Certified bond orders and spin correlations of an acyclic C₁₂H₁₄ non-Kekulé diradical in the Hubbard model

The molecule is C₁₂H₁₄, with the SMILES [CH2]C(=C)C([CH2])=CC(=C)C=CC=C. Its 12 carbons, numbered in that order, have one π orbital each, and the 11 bonds are 1–2–3, 4–5, 6–7–8, 9–10–11–12, 2–4, 4–6 and 7–9. The Hamiltonian is H = −t Σ hᵢⱼ + U Σ nᵢ↑nᵢ↓, where hᵢⱼ = Σσ (c†ᵢσ cⱼσ + h.c.) hops along a bond. Here t = 1 and U = 1.5, so energies are in units of t.

Consider the lowest state of this finite lattice model with 12 π electrons and total spin S = Sᶻ = 0, or the equal mixture if there are several. We bound its expectation values of 12 local operators X, such as h₁₁,₁₂, n₁↑n₁↓ and S₁₁·S₁₂. A bond's order is ⟨hᵢⱼ⟩/2.

Bounds are rounded outwards (lower ones down, upper ones up). Ratios and percentages come from the printed numbers.

The Hückel levels are ±2.147, ±1.820, ±1.414, ±0.919, ±0.482 and 0 (twice), so 12 free electrons leave an open shell, with two in the two orbitals at 0. A Lanczos vector of spin 0 over 853,776 determinants shows that the lowest singlet has ⟨H⟩ ≤ −9.9625, against −9.5042 for the best determinant found, a correlation energy of 0.4583. So that singlet's ⟨X⟩ lies between the least and greatest values over all moments that obey its ceiling on ⟨H⟩, make ⟨A†B⟩ a positive semidefinite matrix, and have ⟨A†Z⟩ = 0 for Z = Σnᵢ − 12 and the total Sᶻ and S⁺. They are also invariant under spin rotations, particle–hole conjugation and the symmetry (1↔3). A and B run over 1, cᵢσ, nᵢ, nᵢ↑nᵢ↓, cᵢ↑cᵢ↓ and the spins Sᵢ and the families below, together with adjoints, spin-rotated images and i ↔ j.

level | added | moments | ⟨H⟩ ≥ | room under the ceiling | room/correlation energy | seconds for all X
1 | nᵢ↓cᵢ↑ on the 12 atoms | 346 | −10.4589 | 0.4964 | 108% | 3.8
2 | Sᶻᵢcⱼ↑ + S⁻ᵢcⱼ↓ on the 11 bonds | 608 | −10.1566 | 0.1941 | 42% | 7.0
3 | Sᶻᵢcₖ↑ + S⁻ᵢcₖ↓ on the 13 pairs i, k two bonds apart; nᵢcⱼ↑ on the 11 bonds; c†ᵢσ cⱼσ′ and cᵢσ cⱼσ′ on the 11 bonds | 1944 | −10.0371 | 0.0746 | 16% | 140
4 | stationarity conditions, ⟨[H, A†B]⟩ = 0, true of any eigenstate, for A and B of the form cᵢ↑ or nᵢ↓cᵢ↑ | 2009 | −10.0354 | 0.0729 | 16% | 150

Each end of each interval on ⟨X⟩ has its own verified certificate.

X | level 1 | level 2 | level 3 | level 4 | symmetry-averaged trial state
h₁₂ | [0.78, 1.42] | [0.98, 1.39] | [1.100, 1.355] | [1.179, 1.296] | 1.256
h₂₄ | [−0.13, 1.42] | [0.22, 1.23] | [0.401, 1.019] | [0.585, 0.837] | 0.709
h₄₅ | [0.35, 1.93] | [0.71, 1.80] | [0.969, 1.654] | [1.117, 1.559] | 1.373
h₄₆ | [0.10, 1.78] | [0.46, 1.58] | [0.726, 1.425] | [0.859, 1.276] | 1.077
h₆₇ | [0.05, 1.73] | [0.43, 1.55] | [0.686, 1.382] | [0.820, 1.244] | 1.026
h₁₁,₁₂ | [0.60, 2.00] | [1.10, 1.94] | [1.338, 1.856] | [1.468, 1.736] | 1.666
h₁₁,₁₂ − h₂₄ | [−0.32, 1.89] | [0.18, 1.52] | [0.506, 1.319] | [0.730, 1.103] | 0.957
n₁↑n₁↓ | [0.02, 0.27] | [0.054, 0.197] | [0.080, 0.170] | [0.105, 0.151] | 0.121
n₇↑n₇↓ | [0.06, 0.38] | [0.116, 0.292] | [0.149, 0.258] | [0.186, 0.229] | 0.205
S₁·S₃ | [−0.72, 0.72] | [−0.41, 0.67] | [0.023, 0.177] | [0.027, 0.156] | 0.142
S₂·S₄ | [−0.61, 0.61] | [−0.27, 0.08] | [−0.171, 0.018] | [−0.148, 0.010] | −0.068
S₁₁·S₁₂ | [−0.70, 0.70] | [−0.57, −0.18] | [−0.505, −0.266] | [−0.423, −0.328] | −0.396

Level 2 proves that bond 11–12 has a higher order than 2–4. Level 3 proves that the spins on atoms 1 and 3 are ferromagnetically correlated. Subtracting level 4's intervals of h₁₁,₁₂ and h₂₄ would give [0.631, 1.151], 1.39 times as wide as bounding the difference itself. Stationarity narrows the intervals by 16% for S₁·S₃ up to 61% for n₇↑n₇↓.

A worse trial state raises the ceiling. At level 3 the interval for h₂₄ then grows like this:

ceiling raised by | room | interval | width/√room
0 | 0.0746 | [0.401, 1.019] | 2.3
0.07 | 0.1446 | [0.275, 1.131] | 2.3
0.2 | 0.2746 | [0.102, 1.275] | 2.2
1 | 1.0746 | [−0.523, 1.711] | 2.2

From the first row to the third, the width goes as the room to the power 0.49, near the ½ expected if the least energy at fixed ⟨X⟩ is quadratic in ⟨X⟩.